Laser alignment of indole at 20 GW/cm²

Treat indole (SMILES c1ccc2[nH]ccc2c1) as a rigid rotor with polarizabilities 20.67, 15.7 and 8.34 Å³ along its principal axes of inertia a, b and c (B3LYP/def2-SVPD), in a linearly polarized, nonresonant laser. With no angular momentum about the polarization, a state is a function of the polarization's direction n = (x, y, z) in that frame. In GHz, with L = −i n×∇ on the unit sphere, rounded rotational constants, a coupling of 0.3163 per Å³·GW/cm² and an isotropic shift dropped,

H = 3.86 L_x² + 1.63 L_y² + 1.14 L_z² − 78x² − 46.6y².

Ignoring nuclear spin, bound the ground level E, the distance δ to the lowest level that is odd under n → −n, and the alignment ⟨x²⟩. All claims are about this model, not about experiment.

Bounds, including derived ones, are rounded outwards (lower ones down, upper ones up). Percentages come from the printed numbers.

Write X = x², Y = y² and Z = z², so that X + Y + Z = 1. Since ‖(iL_x − w·yz)ψ‖² ≥ 0, L_x² ≥ w(Z − Y) − w²YZ for any real w, and cyclically for the other axes. The choices w = (−1.415, 6.24, −4.825) give

3.86 L_x² ≥ −5.4619(Z − Y) − 7.7285885YZ,
1.63 L_y² ≥ 10.1712(X − Z) − 63.468288ZX,
1.14 L_z² ≥ −5.5005(Y − X) − 26.5399125XY,

so H ≥ U ≈ −62.328X − 46.639Y − 15.633Z − 7.729YZ − 63.468ZX − 26.54XY. A quadratic on a triangle is lowest at a corner, or at a stationary point of an edge or of the inside. The corners give −62.328, −46.639 and −15.633, and the stationary points −63.436 at (0.868, 0, 0.132), −63.437 at (0.796, 0.204, 0) and −63.436 at (0.837, 0.087, 0.076). Hence E ≥ −63.44, where the potential alone gives −78.

The table shows what each square is worth, with the other w's optimized again. If the w's add to zero, U is the local energy of the exponential of a quadratic form, as in Barta's method. Slack is the distance to the best upper bound below, −62.189928301, relative to the zero-point energy 15.8.

choice | bound | slack
all three free | −63.44 | 7.9%
sum zero: (−1.415, 6.24, −4.825) | −63.44 | 7.9%
without 3.86 L_x² | −63.63 | 9.1%
without 1.63 L_y² | −70.76 | 54%
without 1.14 L_z² | −66.63 | 28%

Here the third free parameter gains almost nothing over Barta's form.

From above, |x|⁵ has ⟨x²⟩ = 11/13 and energy 2.77·25/9 − 78·11/13 − 46.6/13, so E ≤ −61.89, too high by 1.9% of the zero-point energy. To converge, keep the spherical harmonics of one parity up to degree J (Ritz's upper bound), and among the rest replace the potential by −78. That lowers H and leaves only degree J + 2 coupled, while higher degrees lie above 1.14(J + 4)(J + 5) − 78.

J (even, odd) | E | odd level | δ | time
0, 1 | [−79, −41] | [−73, −53] | [−32, 26] | 9 ms
2, 3 | [−66.8, −59.0] | [−63.3, −61.2] | [−4.3, 5.6] | 10 ms
4, 5 | [−62.36, −61.95] | [−62.203, −62.136] | [−0.26, 0.23] | 10 ms
6, 7 | [−62.1923, −62.1832] | [−62.1816, −62.1804] | [0.001, 0.012] | 20 ms
8, 9 | [−62.189947, −62.189846] | [−62.1813003, −62.1812920] | [0.00854, 0.00866] | 30 ms
10, 11 | [−62.18992839, −62.18992780] | [−62.181299041, −62.181299003] | [0.00862875, 0.00862939] | 40 ms
12, 13 | [−62.189928306, −62.189928301] | [−62.181299038, −62.181299034] | [0.00862926, 0.00862928] | 60 ms

This passes the three squares at J = 4. Without the laser δ would be 2.77, so it is now 0.0031 of that. E is concave in the coefficient 78 of −x², with slope −⟨x²⟩. It is at least −61.5244 at 77.2 and −62.8568 at 78.8, and at most −62.1899 midway. So (−61.5244 + 62.1899)/0.8 ≤ ⟨x²⟩ ≤ (−62.1899 + 62.8568)/0.8, and the a axis of indole has 0.8318 ≤ ⟨x²⟩ ≤ 0.8337. The last Ritz state has means (0.833, 0.093, 0.074) for (X, Y, Z), uncertified.

Gaps and ratios use the printed bounds unless stated. Intermediate decimals and uncertified values are each rounded from full precision.